The best order of 9 unequal ions in a linear harmonic trap

9 classical particles move on the x axis: 6 of kind A (charge q = 1, trap energy 0.5x²) and 3 of kind B (charge q = 9, trap energy 0.5x²). A pair at distance r adds qq′/r. Find the order in the ground state, and enclose its energy E₀.

Bounds, including the cost of other orders, are rounded outwards (lower ones down, upper ones up), and the closest rival's energy down and its slack up. Percentages come from the printed bounds.

Clusters first. Write each trap energy as kx²/2. The k total 9, so Lagrange's identity bounds the trap energy below by Σ_pairs kk′r²/18, and each pair can be minimized alone.
pair | number | energy | best r | minimum
AA | 15 | (1/18)r² + 1/r | 2.08 | 0.7211
AB | 18 | (1/18)r² + 9/r | 4.327 | 3.1201
BB | 3 | (1/18)r² + 81/r | 9 | 13.5000
So E₀ ≥ 107.47. The sum of a triple's three such pair energies has the minimum (certified as below) AAA 2.414 (×20), AAB 7.217 (×45), BAB 19.747 (×18), BBB 45.187 (×1). Each pair lies in 7 triples, and dividing the total by 7 gives E₀ ≥ 110.52. The 126 clusters of 4, divided by 21, give 113.69. The 126 clusters of 5, divided by 35, give 117.11.

In a fixed order each pair energy is convex in x′ − x, so it lies above its tangent at trial positions, a constant force qq′/r². The particles then decouple. With G the net force on one from the others, minimizing kx²/2 − Gx gives E ≥ E_trial − Σ (kx − G)²/(2k) for that whole order. Take BAAAAAABB at −5.2, −2.3, −1.6, −1, −0.4, 0.2, 0.9, 2.7, 6.7. For each later particle, a row gives the distance, the pair energy and the force on that particle.
B₁ | 2.9, 3.103, 1.07 | 3.6, 2.5, 0.694 | 4.2, 2.143, 0.51 | 4.8, 1.875, 0.391 | 5.4, 1.667, 0.309 | 6.1, 1.475, 0.242 | 7.9, 10.253, 1.298 | 11.9, 6.807, 0.572
A₂ | 0.7, 1.429, 2.041 | 1.3, 0.769, 0.592 | 1.9, 0.526, 0.277 | 2.5, 0.4, 0.16 | 3.2, 0.313, 0.098 | 5, 1.8, 0.36 | 9, 1, 0.111
A₃ | 0.6, 1.667, 2.778 | 1.2, 0.833, 0.694 | 1.8, 0.556, 0.309 | 2.5, 0.4, 0.16 | 4.3, 2.093, 0.487 | 8.3, 1.084, 0.131
A₄ | 0.6, 1.667, 2.778 | 1.2, 0.833, 0.694 | 1.9, 0.526, 0.277 | 3.7, 2.432, 0.657 | 7.7, 1.169, 0.152
A₅ | 0.6, 1.667, 2.778 | 1.3, 0.769, 0.592 | 3.1, 2.903, 0.937 | 7.1, 1.268, 0.179
A₆ | 0.7, 1.429, 2.041 | 2.5, 3.6, 1.44 | 6.5, 1.385, 0.213
A₇ | 1.8, 5, 2.778 | 5.8, 1.552, 0.268
B₈ | 4, 20.25, 5.063
particle | G | kx | slack
B₁ | −5.086 | −5.2 | 0.0065
A₂ | −2.569 | −2.3 | 0.036
A₃ | −1.824 | −1.6 | 0.025
A₄ | −0.678 | −1 | 0.052
A₅ | −0.346 | −0.4 | 0.0015
A₆ | 0.556 | 0.2 | 0.063
A₇ | 0.364 | 0.9 | 0.14
B₈ | 2.894 | 2.7 | 0.019
B₉ | 6.689 | 6.7 | 6.1×10⁻⁵
The rows' pair energies sum to 29.823 + 6.237 + 6.633 + 6.627 + 6.607 + 6.414 + 6.552 + 20.25, and the trap adds 44.540. The minimum for BAAAAAABB is therefore in [133.33, 133.69].

trial for BAAAAAABB | lower | upper | gap/E₀
equal spacing 1.5 from −6, matched to the equilibrium | −990 | 181 | 876%
equilibrium rounded to 0.1 | 133.33 | 133.69 | 0.27%
equilibrium rounded to 0.01 | 133.6528 | 133.6591 | 0.0047%
equilibrium rounded to 0.001 | 133.658669 | 133.658689 | 1.5×10⁻⁵%
Measured from the final upper bound, the cluster bounds leave 20%, 17%, 15% and 12%.

The closest rival, BAAAAABAB, taken at −5.4, −2.5, −1.8, −1.1, −0.5, 0.1, 1.7, 3.2, 6.3, has the unbalanced forces 0.156, −0.036, 0.714, −0.701, −0.411, 0.241, −0.153, 0.287, −0.097, so it can't go below its energy less its slack, 138.418 − 0.685 = 137.733. Certifying all 44 orders (up to reflection) at their equilibria, in interval arithmetic, took 0.1 s. The table has the lowest 14 and the highest two.
rank | order | spacings | E, at least
1 | BAAAAAABB | 2.84, 0.72, 0.63, 0.60, 0.60, 0.65, 1.85, 3.99 | 133.658687
2 | BAAAAABAB | 2.87, 0.72, 0.63, 0.60, 0.63, 1.60, 1.54, 3.04 | 138.37
3 | BAAAABAAB | 2.89, 0.71, 0.63, 0.63, 1.49, 1.45, 0.74, 2.97 | 140.95
4 | BAAABAAAB | 2.93, 0.72, 0.66, 1.44, 1.44, 0.66, 0.72, 2.93 | 141.77
5 | ABAAAAABB | 1.42, 2.01, 0.67, 0.61, 0.61, 0.66, 1.88, 3.97 | 145.64
6 | ABAAAABAB | 1.39, 2.03, 0.67, 0.62, 0.64, 1.63, 1.52, 3.05 | 150.90
7 | AABAAAABB | 0.72, 1.32, 1.71, 0.65, 0.62, 0.67, 1.91, 3.95 | 153.25
8 | ABBAAAAAB | 1.30, 3.20, 1.55, 0.62, 0.59, 0.62, 0.71, 2.88 | 153.83
9 | ABAAABAAB | 1.37, 2.06, 0.68, 0.65, 1.52, 1.42, 0.73, 2.98 | 154.03
10 | ABABAAAAB | 1.33, 2.18, 1.56, 1.45, 0.62, 0.62, 0.71, 2.91 | 155.39
11 | ABAABAAAB | 1.35, 2.10, 0.71, 1.49, 1.41, 0.65, 0.71, 2.94 | 155.47
12 | AAABAAABB | 0.71, 0.62, 1.28, 1.58, 0.66, 0.68, 1.95, 3.93 | 158.39
13 | AABAAABAB | 0.71, 1.29, 1.74, 0.66, 0.66, 1.67, 1.49, 3.04 | 159.01
14 | AAAABAABB | 0.71, 0.61, 0.58, 1.29, 1.55, 0.72, 2.01, 3.90 | 161.71
43 | AAAABBBAA | 0.68, 0.57, 0.55, 1.18, 2.75, 2.82, 1.16, 0.65 | 201.28
44 | AAABBBAAA | 0.66, 0.57, 1.15, 2.73, 2.73, 1.15, 0.57, 0.66 | 205.18
The first equilibrium's energy is at most 133.658688. So 133.658687 ≤ E₀ ≤ 133.658688, and the ground state is BAAAAAABB. Any inequivalent order costs at least 4.7 more, about 3.5% of E₀.